Delsarte–Yudin and Cohn–Woo three-point bounds for 8 particles on the sphere S⁵ with the Gaussian core exp(−r²)

N = 8 classical particles lie on the unit sphere in ℝ⁶, and r is the chord between two. The energy E sums exp(−r²) over all 28 pairs, and E₀ is its minimum.

Bounds are rounded outwards (lower ones down, upper ones up). The percentages that pairs and triples leave or close come from the printed bounds.

With t = x·y = 1 − r²/2, a pair has f(t) = exp(2t − 2). The zonal polynomials of S⁵ are P₁ = t, P₂ = (6t² − 1)/5, P₃ = (8t³ − 3t)/5, P₄ = (80t⁴ − 48t² + 3)/35, … By the addition theorem, each structure factor S_k = 1 + (1/4) Σ_pairs P_k(t) is a sum of squares. For h = Σ c_k P_k,
E = 32 c₀ − 4 h(1) + Σ_pairs (f − h) + 4 Σ_(k≥1) c_k S_k,
so E₀ ≥ 32 c₀ − 4 h(1) if h ≤ f and c₁, c₂, … ≥ 0.

Where should h touch f? The uniform moments are ⟨t^j⟩ = 0, 1/6, 0, … If S₁ to S_m vanished, a particle's 7 partners would have Σ t^j = 8⟨t^j⟩ − 1 = −1, 1/3, −1, … up to j = m. Rule m, the Gauss or Radau quadrature for these sums, puts w partners at each root t of a polynomial. As f's derivatives are nonnegative, its Hermite interpolant there is an h ≤ f. Each has c_k ≥ 0, and proves E₀ ≥ 4 Σ w f. The last column is the rule's own 1 + Σ w P_(m+1)(t), which no real configuration can make negative. All entries are calculated from the unrounded t and w.
m | polynomial | t (w) | f(t) | lower bound | S_(m+1)
1 | 7t + 1 | −1/7 (7) | 0.1017 | 2.847 | −0.23
2 | (t + 1)(9t + 1) | −1 (0.25), −1/9 (6.75) | 0.01832, 0.1084 | 2.9442 | 1.2
At m = 3, 3t² + 15t + 2 has a root outside (−1, 1). Rule 2 has S₄ = 1.7, S₅ = 0.45, S₆ = 1.0, S₇ = 0.96, S₈ = 1.3, and nothing negative up to k = 14, so by duality those degrees add nothing.

For an explicit h of degree 2, round the nodes to −1, −0.1, −0.1 (doubled where h is tangent). Calculated unrounded and shown to 5 decimals, f's divided differences are
order 0: 0.01832, 0.1108, 0.1108
order 1: 0.10276, 0.22161
order 2: 0.13205
h = 0.01832 + 0.10276(t + 1) + 0.13205(t + 1)(t + 0.1)
= 0.13428 + 0.24802t + 0.13205t²
= 0.15629 + 0.24802 P₁ + 0.11004 P₂.
Here f − h = (t + 1)(t + 0.1)² f⁽³⁾(ξ)/6 ≥ 0, h(1) = 0.51435 and E₀ ≥ 2.943.

Could real particles follow rule 2? Call its shells A, B. The polynomials ℓ_a = Σ ℓ_ak P_k that are 1 on shell a and 0 on the others are −0.125 − 1.125 P₁, 1.125 + 1.125 P₁. Sums of their products would be uniform averages, so a pair in shell c, at t, would carry 8 Σ ℓ_ak ℓ_bk P_k(t)/n_k − ℓ_a(1)δ_bc − ℓ_b(1)δ_ac triangles with the other sides a and b, where n_k = 1, 6 counts harmonics. The table uses the unrounded t and ℓ.
ab on c | Gram determinant | count
AA on A | −4 | 0.938
AB on A | −1.235 | −1.688
BB on A | −0.049 | 8.438
AA on B | −1.235 | −0.063
AB on B | −0.049 | 0.313
BB on B | 0.96 | 5.438
The count is negative for AB on A and AA on B. The count is positive, although a negative determinant forbids the triangle, for AA on A, BB on A and AB on B.

For three distinct particles x, y, z let u = x·y, v = x·z, p = y·z − uv and q = (1 − u²)(1 − v²). The zonal polynomials of the azimuths about x become Q₀ = 1, Q₁ = p, Q₂ = (5p² − q)/4, Q₃ = (7p³ − 3pq)/4, Q₄ = (21p⁴ − 14p²q + q²)/8, Q₅ = (33p⁵ − 30p³q + 5pq²)/8, … Averaged over triples, M_k[i, j] = 6⟨u^i v^j Q_k⟩ + ⟨u^(i+j) (1 − u²)^k⟩ is positive semidefinite, by the same addition theorem, and the Gram determinant requires q ≥ p². A semidefinite program adds this up to total degree D, and interval arithmetic verifies its bound.
D | moments | nearest shells t (w) with w > 0.06, uncertified | lower bound | seconds
4 | 10 | −1 (0.3), −0.13 (6.1), 0.06 (0.7) | 2.9642 | 0.08
6 | 22 | −0.8 (0.4), −0.14 (4.8), 5×10⁻⁵ (1.8) | 2.9769 | 0.2
8 | 40 | −0.98 (0.1), −0.27 (2.8), −0.12 (0.9), 0.0005 (3.1) | 2.98942 | 0.1
10 | 66 | −1 (0.1), −0.26 (3.1), −0.02 (3.7) | 2.99035 | 0.3
12 | 101 | −1 (0.1), −0.26 (3.1), −0.01 (3.7) | 2.99084 | 0.8
14 | 146 | −1 (0.1), −0.26 (3.2), −0.01 (3.6), 0.1 (0.1) | 2.99108 | 2.6
At D = 10 and 12 the partners aren't all resolved into sharp shells. Each t is a group's mean, and the rms spread about the means is 0.02 and 0.02.

The best of 1000 numerical descents has, numerically, the same distances around every particle. Its pairs lie at t = −1/3 (×12), 0 (×16), where f = 0.06948, 0.1353. Its verified energy gives 2.99108 ≤ E₀ ≤ 2.99917. Random positions average 5.221, so the correlation energy (the amount that the upper bound saves) is 2.222. Pairs alone leave 2.5% of the correlation energy. Triples close 36.4% of that at D = 4, 59.5% at D = 6, 82.3% at D = 8, 84.0% at D = 10, 84.8% at D = 12 and 85.3% at D = 14, leaving 0.36%.

At D = 6 the gain over pairs (uncertified) falls to 17% without M₁ and 26% without M₂. It stays above 95% without any one of q ≥ p², M₀ and M₃. At D = 14, S₁ to S₄ are 0, 0.027, 1.3, 1.5 in the relaxed optimum (where 0 means under 10⁻⁴) and 0, 0, 1.4, 1.2 in the trial. On the trial, the certificate's slack comes from M₂ (68%), penalized triangles (31%) and smaller terms (1%).